Temple and Lehmann bounds for a Coulomb potential with an exponential well in the s wave

In the continuum in three dimensions, H = −½∇² + V(r) in atomic units, with V(r) = −1/r − 8e^(−0.25r). Bound the lowest level E with ℓ = 0, using N-term polynomials in r times r e^(−1.75r) or in r² times r e^(−r²) as reduced radial functions. Errors are relative to the binding energy.

Bounds are rounded outwards (lower ones down, upper ones up), and Temple's parameter ρ is rounded down. Errors and the gap come from the printed numbers.

Temple's bound, E ≥ ⟨H⟩ − σ²/(ρ − ⟨H⟩) with σ² = ⟨H²⟩ − ⟨H⟩², follows from (H − E)(H − ρ) ≥ 0. It needs a ρ above ⟨H⟩ and no higher than the rest of this sector's spectrum. Interval arithmetic shows V ≥ −4.082 − 3.215/r. That Coulomb potential, a constant plus ½[−b/r] with b = 6.43, adds ½[−b²/(2n + 2)²] to that constant for n nodes. It therefore has its second level at −4.082 + ½[−(6.43/4)²] ≈ −5.374, so take ρ = −5.4. For reference, node counting gives −6.77378041 < E < −6.77378040. The tables give the N-term Ritz upper bound, that state's variance and Temple bound, and Lehmann's lower bound. Brackets give errors from the middle of the node count's interval.

For u = r e^(−1.75r), Hu/u = 0.75/r − 1.53125 − 8e^(−0.25r). ⟨1/r⟩ = 7/4 = 1.75 and ⟨e^(−0.25r)⟩ = 2744/3375 ≈ 0.813037, so ⟨H⟩ ≈ −6.72305. The square is 0.5625/r² − 2.296875/r + 2.3447265625 − 12e^(−0.25r)/r + 24.5e^(−0.25r) + 64e^(−0.5r), so ⟨H²⟩ ≈ 3.4453 − 4.0195 + 2.3447 − 18.2933 + 19.9194 + 42.8750 ≈ 46.2716 and σ² ≈ 1.0722. Temple subtracts 1.0722/1.3230 ≈ 0.8104.
With u normalized and ru added, the matrices of 1, H and H² are S ≈ [[1, 0.857143], [0.857143, 0.979592]], H ≈ [[−6.72305, −5.76594], [−5.76594, −5.90748]] and G ≈ [[46.2716, 37.5488], [37.5488, 38.5674]]. From the unrounded entries, Ritz's equation is λ² + 10.6528λ + 26.4200 ≈ 0. Lehmann's bound, the best Temple bound in the span, is the root below ρ of det(G − ρH − λ(H − ρS)), here λ² − 0.818997λ − 53.1690 ≈ 0.
N | Ritz | its σ² | its Temple bound | Lehmann
1 | −6.723 (0.75%) | 1.07 | −7.54 (11%) | −7.54 (11%)
2 | −6.723 (0.75%) | 1.05 | −7.52 (11%) | −6.90 (1.9%)
3 | −6.7665 (0.11%) | 0.0823 | −6.827 (0.79%) | −6.789 (0.22%)
4 | −6.77350 (0.0041%) | 0.0148 | −6.785 (0.17%) | −6.7771 (0.049%)
6 | −6.773701 (0.0012%) | 0.00366 | −6.7764 (0.039%) | −6.77427 (0.0072%)
8 | −6.77377985 (8.2×10⁻⁶%) | 0.0000843 | −6.773842 (0.00091%) | −6.773793 (0.00019%)
At N = 8 (50 ms), the Ritz state's innermost 1% of probability carries 87% of σ², and its outermost 1% carries 1%. The node count's ρ = −4.54 would take Lehmann's bound to −6.7737867 (0.000093%).

For u = r e^(−r²), Hu/u = −1/r + 3 − 2r² − 8e^(−0.25r). ⟨1/r⟩ = 2√2/√π ≈ 1.595769, ⟨r²⟩ = 3/4 = 0.75 and ⟨e^(−0.25r)⟩ ≈ 0.8220319, so ⟨H⟩ ≈ −6.67202. The square is 1/r² − 6/r + 9 + 4r − 12r² + 4r⁴ + 16e^(−0.25r)/r − 48e^(−0.25r) + 32r²e^(−0.25r) + 64e^(−0.5r), so ⟨H²⟩ ≈ 4.000 − 9.575 + 9.000 + 3.192 − 9.000 + 3.750 + 21.902 − 39.458 + 18.463 + 43.542 ≈ 45.816 and σ² ≈ 1.300. Temple subtracts 1.300/1.272 ≈ 1.022.
Adding r²u gives S ≈ [[1, 0.75], [0.75, 0.9375]], H ≈ [[−6.67202, −5.03855], [−5.03855, −5.23771]] and G ≈ [[45.8162, 34.258], [34.258, 32.0758]]. From the unrounded entries, Ritz's equation is λ² + 10.4931λ + 25.4912 ≈ 0. Lehmann's is λ² + 9.80926λ + 16.6837 ≈ 0.
N | Ritz | its σ² | its Temple bound | Lehmann
1 | −6.67 (1.5%) | 1.30 | −7.70 (14%) | −7.70 (14%)
2 | −6.67 (1.5%) | 1.27 | −7.67 (13%) | −7.62 (12%)
3 | −6.741 (0.48%) | 0.992 | −7.49 (11%) | −7.34 (8.4%)
4 | −6.745 (0.42%) | 0.983 | −7.48 (10%) | −7.34 (8.4%)
6 | −6.758 (0.23%) | 0.869 | −7.40 (9.2%) | −7.26 (7.2%)
8 | −6.7639 (0.15%) | 0.793 | −7.35 (8.5%) | −7.22 (6.6%)
At N = 8 (1.5 s), the Ritz state's innermost 1% of probability carries 82% of σ², and its outermost 1% carries 1%.

With ρ = −5.4, the tables give at best −6.773793 ≤ E ≤ −6.77377985, a gap of 0.00019%.